Order of two Bloch levels at k = (1/2, 0, 1/2) in a body-centred tetragonal lattice with space group I4/mmm

A particle in the infinite continuum has H = −∇² + V, with

V = −C₁ + C₂
C₁ = cos x cos y
C₂ = cos 2x cos y cos z + cos x cos 2y cos z

The coordinates are the phases bᵢ·r of the conventional cell's reciprocal basis, so ∇² = ∂x² + ∂y² + 1.5∂z², with energies in units of ħ²b₁²/2m. Reciprocal vectors G = (h, j, l) have integer entries with h + j + l even, and |G|² = h² + j² + 1.5l².

At Bloch vector k = (1/2, 0, 1/2), sector A is even under (x, y, z) → (−x, −y, −z) and (x, −y, z). Sector B is even under (x, −y, z), and odd under (−x, y, −z). Bound their lowest levels, E_A and E_B, and Δ = E_B − E_A.

Bounds are rounded outwards (lower ones down, upper ones up). Percentages, and bounds on Δ for this V, come from the printed numbers.

Term by term, V ≥ v = −(1×1 + 1×2) = −3.

Sector A has symmetrized waves of kinetic energy 0.625, 1.625, 2.625, …, of which 21 are needed.

function | kinetic energy t | mean square
f₁ = cos(x/2 + z/2) | 0.625 | 1/2
f₂ = cos(x/2 − z/2) cos y | 1.625 | 1/4
f₃ = cos(3x/2 − z/2) | 2.625 | 1/2
f₄ = cos(3x/2 + z/2) cos y | 3.625 | 1/4
f₅ = cos(x/2 + z/2) cos 2y | 4.625 | 1/4
f₆ = cos(x/2 + 3z/2) cos y | 4.625 | 1/4
f₇ = cos(3x/2 + 3z/2) | 5.625 | 1/2
f₈ = cos(5x/2 + z/2) | 6.625 | 1/2
f₉ = cos(3x/2 − z/2) cos 2y | 6.625 | 1/4
f₁₀ = cos(3x/2 − 3z/2) cos y | 6.625 | 1/4
f₁₁ = cos(5x/2 − z/2) cos y | 7.625 | 1/4
f₁₂ = cos(x/2 − 3z/2) cos 2y | 7.625 | 1/4
f₁₃ = cos(5x/2 − 3z/2) | 9.625 | 1/2
f₁₄ = cos(3x/2 + 3z/2) cos 2y | 9.625 | 1/4
f₁₅ = cos(x/2 − z/2) cos 3y | 9.625 | 1/4
f₁₆ = cos(5x/2 + z/2) cos 2y | 10.625 | 1/4
f₁₇ = cos(5x/2 + 3z/2) cos y | 10.625 | 1/4
f₁₈ = cos(3x/2 + z/2) cos 3y | 11.625 | 1/4
f₁₉ = cos(x/2 + 3z/2) cos 3y | 12.625 | 1/4
f₂₀ = cos(5x/2 − 3z/2) cos 2y | 13.625 | 1/4
f₂₁ = cos(3x/2 − 3z/2) cos 3y | 14.625 | 1/4

C₁f₁ = (1/2) f₂ + (1/2) f₄
C₂f₁ = (1/4) f₄ + (1/4) f₅ + (1/4) f₉ + (1/4) f₁₀ + (1/4) f₁₁ + (1/4) f₁₂ + (1/4) f₁₄ + (1/4) f₁₇
Vf₁ = −0.5 f₂ − 0.25 f₄ + 0.25 f₅ + 0.25 f₉ + 0.25 f₁₀ + 0.25 f₁₁ + 0.25 f₁₂ + 0.25 f₁₄ + 0.25 f₁₇
C₁f₂ = (1/4) f₁ + (1/4) f₃ + (1/4) f₅ + (1/4) f₉
C₂f₂ = (1/8) f₂ + (1/8) f₃ + (1/8) f₄ + (1/8) f₆ + (1/8) f₇ + (1/8) f₈ + (1/8) f₉ + (1/8) f₁₀ + (1/8) f₁₃ + (1/8) f₁₄ + (1/8) f₁₅ + (1/8) f₁₆ + (1/8) f₁₈ + (1/8) f₁₉ + (1/8) f₂₀ + (1/8) f₂₁
Vf₂ = −0.25 f₁ + 0.125 f₂ − 0.125 f₃ + 0.125 f₄ − 0.25 f₅ + 0.125 f₆ + 0.125 f₇ + 0.125 f₈ − 0.125 f₉ + 0.125 f₁₀ + 0.125 f₁₃ + 0.125 f₁₄ + 0.125 f₁₅ + 0.125 f₁₆ + 0.125 f₁₈ + 0.125 f₁₉ + 0.125 f₂₀ + 0.125 f₂₁

So f₁ has energy θ = 0.625, and squared couplings (after normalization) w₂ = 0.5²/2 = 0.125, w₄ = 0.25²/2 = 0.03125, w₅ = 0.25²/2 = 0.03125, w₉ = 0.25²/2 = 0.03125, w₁₀ = 0.25²/2 = 0.03125, w₁₁ = 0.25²/2 = 0.03125, w₁₂ = 0.25²/2 = 0.03125, w₁₄ = 0.25²/2 = 0.03125 and w₁₇ = 0.25²/2 = 0.03125. Orthogonal to f₁ and f₂, H ≥ t + v ≥ 2.625 − 3 = −0.375. So E = −0.4 is a lower bound if the Schur complement of H − E on f₁ and f₂ is nonnegative. Each other function lowers that by at most the product of its couplings over t + v − E, which leaves 1/2 × [[a, b], [b, c]], with
a = 1.025 − 0.03125/1.025 − 0.03125/2.025 − 0.0625/4.025 − 0.0625/5.025 − 0.03125/7.025 − 0.03125/8.025 ≥ 0.942
c = 1.075 − 0.015625/0.025 − 0.0078125/1.025 − 0.0390625/2.025 − 0.015625/3.025 − 0.03125/4.025 − 0.03125/7.025 − 0.0078125/8.025 − 0.0078125/9.025 − 0.0078125/10.025 − 0.0078125/11.025 − 0.0078125/12.025 ≥ 0.401
|b| = |−0.25 + 0.015625/1.025 + 0.03125/2.025 − 0.015625/7.025| ≤ 0.222
As a > 0 and ac ≥ b², E_A ≥ −0.4. From above, f₁ + u f₂ has energy (0.625 − 0.5 u + 0.875 u²)/(1 + 0.5 u²), and u = 0.41 gives E_A ≤ 0.53.

Sector B starts at t = 0.625, 1.625, 2.625, …, of which 21 are needed.

function | t | mean square
g₁ = sin(x/2 + z/2) | 0.625 | 1/2
g₂ = sin(x/2 − z/2) cos y | 1.625 | 1/4
g₃ = sin(3x/2 − z/2) | 2.625 | 1/2
g₄ = sin(3x/2 + z/2) cos y | 3.625 | 1/4
g₅ = sin(x/2 + z/2) cos 2y | 4.625 | 1/4
g₆ = sin(x/2 + 3z/2) cos y | 4.625 | 1/4
g₇ = sin(3x/2 + 3z/2) | 5.625 | 1/2
g₈ = sin(5x/2 + z/2) | 6.625 | 1/2
g₉ = sin(3x/2 − z/2) cos 2y | 6.625 | 1/4
g₁₀ = sin(3x/2 − 3z/2) cos y | 6.625 | 1/4
g₁₁ = sin(5x/2 − z/2) cos y | 7.625 | 1/4
g₁₂ = sin(x/2 − 3z/2) cos 2y | 7.625 | 1/4
g₁₃ = sin(5x/2 − 3z/2) | 9.625 | 1/2
g₁₄ = sin(3x/2 + 3z/2) cos 2y | 9.625 | 1/4
g₁₅ = sin(x/2 − z/2) cos 3y | 9.625 | 1/4
g₁₆ = sin(5x/2 + z/2) cos 2y | 10.625 | 1/4
g₁₇ = sin(5x/2 + 3z/2) cos y | 10.625 | 1/4
g₁₈ = sin(3x/2 + z/2) cos 3y | 11.625 | 1/4
g₁₉ = sin(x/2 + 3z/2) cos 3y | 12.625 | 1/4
g₂₀ = sin(5x/2 − 3z/2) cos 2y | 13.625 | 1/4
g₂₁ = sin(3x/2 − 3z/2) cos 3y | 14.625 | 1/4

C₁g₁ = −(1/2) g₂ + (1/2) g₄
C₂g₁ = −(1/4) g₄ − (1/4) g₅ + (1/4) g₉ − (1/4) g₁₀ + (1/4) g₁₁ − (1/4) g₁₂ + (1/4) g₁₄ + (1/4) g₁₇
Vg₁ = 0.5 g₂ − 0.75 g₄ − 0.25 g₅ + 0.25 g₉ − 0.25 g₁₀ + 0.25 g₁₁ − 0.25 g₁₂ + 0.25 g₁₄ + 0.25 g₁₇
C₁g₂ = −(1/4) g₁ + (1/4) g₃ − (1/4) g₅ + (1/4) g₉
C₂g₂ = −(1/8) g₂ − (1/8) g₃ + (1/8) g₄ − (1/8) g₆ − (1/8) g₇ + (1/8) g₈ − (1/8) g₉ + (1/8) g₁₀ + (1/8) g₁₃ − (1/8) g₁₄ − (1/8) g₁₅ + (1/8) g₁₆ + (1/8) g₁₈ − (1/8) g₁₉ + (1/8) g₂₀ + (1/8) g₂₁
Vg₂ = 0.25 g₁ − 0.125 g₂ − 0.375 g₃ + 0.125 g₄ + 0.25 g₅ − 0.125 g₆ − 0.125 g₇ + 0.125 g₈ − 0.375 g₉ + 0.125 g₁₀ + 0.125 g₁₃ − 0.125 g₁₄ − 0.125 g₁₅ + 0.125 g₁₆ + 0.125 g₁₈ − 0.125 g₁₉ + 0.125 g₂₀ + 0.125 g₂₁

Here θ = 0.625, and w₂ = 0.5²/2 = 0.125, w₄ = 0.75²/2 = 0.28125, w₅ = 0.25²/2 = 0.03125, w₉ = 0.25²/2 = 0.03125, w₁₀ = 0.25²/2 = 0.03125, w₁₁ = 0.25²/2 = 0.03125, w₁₂ = 0.25²/2 = 0.03125, w₁₄ = 0.25²/2 = 0.03125 and w₁₇ = 0.25²/2 = 0.03125. Keeping g₁ and g₂, with E = −0.55 below 2.625 − 3:
a = 1.175 − 0.28125/1.175 − 0.03125/2.175 − 0.0625/4.175 − 0.0625/5.175 − 0.03125/7.175 − 0.03125/8.175 ≥ 0.886
c = 1.025 − 0.140625/0.175 − 0.0078125/1.175 − 0.0390625/2.175 − 0.015625/3.175 − 0.09375/4.175 − 0.03125/7.175 − 0.0078125/8.175 − 0.0078125/9.175 − 0.0078125/10.175 − 0.0078125/11.175 − 0.0078125/12.175 ≥ 0.161
|b| = |0.25 + 0.046875/1.175 + 0.03125/2.175 + 0.0625/4.175 + 0.015625/7.175| ≤ 0.322
As a > 0 and ac ≥ b², E_B ≥ −0.55. From above, g₁ + u g₂ has energy (0.625 + 0.5 u + 0.75 u²)/(1 + 0.5 u²), and u = −0.5 gives E_B ≤ 0.50.

So far −1.08 ≤ Δ ≤ 0.9, which leaves the order open. Now let P project on a sector's n functions of least kinetic energy, listed above or not. Ritz's upper bound ignores the rest. Schur's lower bound keeps the couplings to them, but lowers V to −3 among them. Aronszajn's lowers W = V + 3 ≥ 0 to WP(PWP)⁻¹PW, and also bounds the second level, which Temple's inequality needs.

sector | n | Ritz (upper) | Schur | Aronszajn | Temple | (upper − best lower)/splitting | time
A | 1 | 0.63 | −1.44 | −1.40 | no bound | 1143% | 5 ms
A | 3 | 0.53 | 0.38 | 0.38 | −1.74 | 84% | 6 ms
A | 7 | 0.514 | 0.466 | 0.467 | 0.337 | 26% | 6 ms
A | 17 | 0.4891 | 0.4835 | 0.4836 | 0.4555 | 3.1% | 7 ms
A | 41 | 0.485134 | 0.485091 | 0.485092 | 0.484490 | 0.024% | 12 ms
A | 92 | 0.48509721 | 0.48509687 | 0.48509687 | 0.48508889 | 0.00019% | 28 ms
B | 1 | 0.63 | −1.45 | −1.40 | no bound | 1143% | 5 ms
B | 3 | 0.49 | −0.06 | 0.00 | −4.28 | 276% | 5 ms
B | 7 | 0.367 | 0.272 | 0.281 | −0.038 | 48% | 6 ms
B | 17 | 0.317 | 0.304 | 0.305 | 0.220 | 6.8% | 7 ms
B | 41 | 0.30765 | 0.30741 | 0.30742 | 0.30372 | 0.13% | 11 ms
B | 92 | 0.3074453 | 0.3074439 | 0.3074439 | 0.3074035 | 0.00079% | 28 ms

Hence −0.17765331 ≤ Δ ≤ −0.17765157, and B is lower. Among all the levels at this k (uncertified), E_A is band 2 and E_B is band 1.

First-order perturbation theory gives Δ = 0, missing the splitting. Second order gives 0.625 − 0.125/1 − 0.03125/3 − 0.03125/4 − 0.0625/6 − 0.0625/7 − 0.03125/9 − 0.03125/10 ≈ 0.4558 for A, which is provably too low, by about 16% of |Δ|. For B it gives 0.625 − 0.125/1 − 0.28125/3 − 0.03125/4 − 0.0625/6 − 0.0625/7 − 0.03125/9 − 0.03125/10 ≈ 0.3725, which is provably too high, by about 37% of |Δ|.

With λV in place of V, the two unrounded second-order sums predict Δ ≈ −0.08333 λ².

λ | predicted | certified Δ
−1 | −0.0833 | [−0.0224, −0.0223]
0.25 | −0.00521 | [−0.00668, −0.00667]
0.5 | −0.0208 | [−0.0330, −0.0329]
1 | −0.0833 | [−0.178, −0.177]
2 | −0.333 | [−0.858, −0.857]
4 | −1.33 | [−2.84, −2.83]